Gap at charge neutrality of a Dirac cone in a rectangular superlattice with plane group pg

In the infinite plane, H = σ·p + U + mσz with p = −i∇ and

U = −0.2 C₁ + 0.2 C₂
m = 0.3 − 0.2 C₃
C₁ = cos x
C₂ = sin x cos y
C₃ = sin 2y

The coordinates are the phases of the reciprocal basis vectors b₁ and b₂, the second anticlockwise of the first, and energies are in units of ħ|b₁| times the cone's velocity. Reciprocal vectors G = (h, j) have integer entries, and |G|² = h² + 0.75j². Number the bands in order as …, −1, 1, …, continuing from the bare cones. Bound Δ = min E₁(k) − max E₋₁(k). Γ is the point k = 0.

Bounds, including those on ‖W‖ and |k| below, are rounded outwards (lower ones down, upper ones up). Percentages and bounds on Δ come from the printed numbers.

Subdivision bounds the two entries of W = U + mσz: −0.15 ≤ 0.3 − 0.2 C₁ + 0.2 C₂ − 0.2 C₃ ≤ 0.75 and −0.75 ≤ −0.3 − 0.2 C₁ + 0.2 C₂ + 0.2 C₃ ≤ 0.15. So ‖W‖ ≤ 0.75.

H has no lowest level, so a truncated matrix A gives no bound by itself. In the window |E| < 0.73, and for |k| ≤ 0.662, an omitted wave keeps a margin d = |G| − 0.662 − 0.75 − 0.73. If every d is positive, the omitted block of H − E has an inverse between ±1/d, even while W is being switched on. So by the Schur complement, with N states kept, bands −1 and 1 lie between levels N/2 and N/2 + 1 of A − R and the same levels of A + R, where R = Σ W|p⟩⟨p|W/d over the omitted states. A bound counts only if it falls inside the window. Where a coarse search puts the edges:

states | least d | E₋₁ at (0, 0), in A | certified | E₁ at (0, 0), in A | certified
18 | (√3 − 0.662) − 1.48 ≈ −0.41 | −0.2851 | no bound | 0.2851 | no bound
42 | (√6.75 − 0.662) − 1.48 ≈ 0.46 | −0.28106 | [−0.28126, −0.28087] | 0.28106 | [0.28087, 0.28126]

In A, E₋₁ is too low with 18 states, and E₁ is too high with 18 states. The lattice's symmetries, with the spin turned to match and time reversed for each reflection, leave 1/2 of the zone, a quadrilateral with corners X = (1/2, 0), X′ = (−1/2, 0), S = (1/2, 1/2) and S′ = (−1/2, 1/2).

k | bare cones | E₋₁ | E₁
(0, 0) | 0, 0 | [−0.282, −0.280] | [0.280, 0.282]
(0, 1/2) | −0.43, 0.43 | [−0.493, −0.468] | [0.468, 0.493]
X | −0.50, 0.50 | [−0.524, −0.522] | [0.522, 0.524]
S | −0.66, 0.66 | [−0.636, −0.612] | [0.612, 0.636]

A is affine in k. On a triangle, the top Ritz value of A + R in the centre's states up to band −1 is convex, and so greatest at a corner. Six triangles give E₋₁ ≤ −0.266:

corners | top Ritz value there
(−1/4, 1/8), X′, S′ | −0.373, −0.494, −0.584
(0, 1/4), (−1/4, 1/8), S′ | −0.287, −0.367, −0.567
(0, 1/4), S, S′ | −0.334, −0.452, −0.451
(1/4, 1/8), S, (0, 1/4) | −0.367, −0.567, −0.287
X, X′, (0, 1/4) | −0.267, −0.266, −0.319
X, S, (1/4, 1/8) | −0.494, −0.584, −0.373

For E₁, add to A − R a large multiple of the projector on the centre's states up to band −1. By its rank, the least eigenvalue is still at most the level that bounds E₁. That is concave, and so least at a corner. Six triangles give E₁ ≥ 0.262:

corners | least eigenvalue there
(−1/4, 1/8), X′, S′ | 0.373, 0.493, 0.583
(0, 1/4), (−1/4, 1/8), S′ | 0.286, 0.367, 0.566
(0, 1/4), S, S′ | 0.334, 0.446, 0.447
(1/4, 1/8), S, (0, 1/4) | 0.366, 0.565, 0.286
X, X′, (0, 1/4) | 0.262, 0.262, 0.319
X, S, (1/4, 1/8) | 0.493, 0.583, 0.372

Conversely, E₋₁ ≥ −0.28126 at Γ and E₁ ≤ 0.28126 there too, so Δ ≤ 0.56252. The slack is the distance to that, as a share of its size. Now bisect the worst cell repeatedly, each half keeping its parent's bound if that is better.

triangles | max E₋₁ ≤ | min E₁ ≥ | Δ ≥ | slack | time
6 + 6 | −0.266 | 0.262 | 0.528 | 6.1% | 51 ms
24 + 24 | −0.274 | 0.274 | 0.548 | 2.6% | 0.2 s
100 + 100 | −0.28087 | 0.28087 | 0.56174 | 0.14% | 0.98 s

So 0.56174 ≤ Δ ≤ 0.56252. Discarding the cells whose bounds rule them out puts the maximum within 0.035 of Γ and the minimum within 0.035 of Γ, up to symmetry.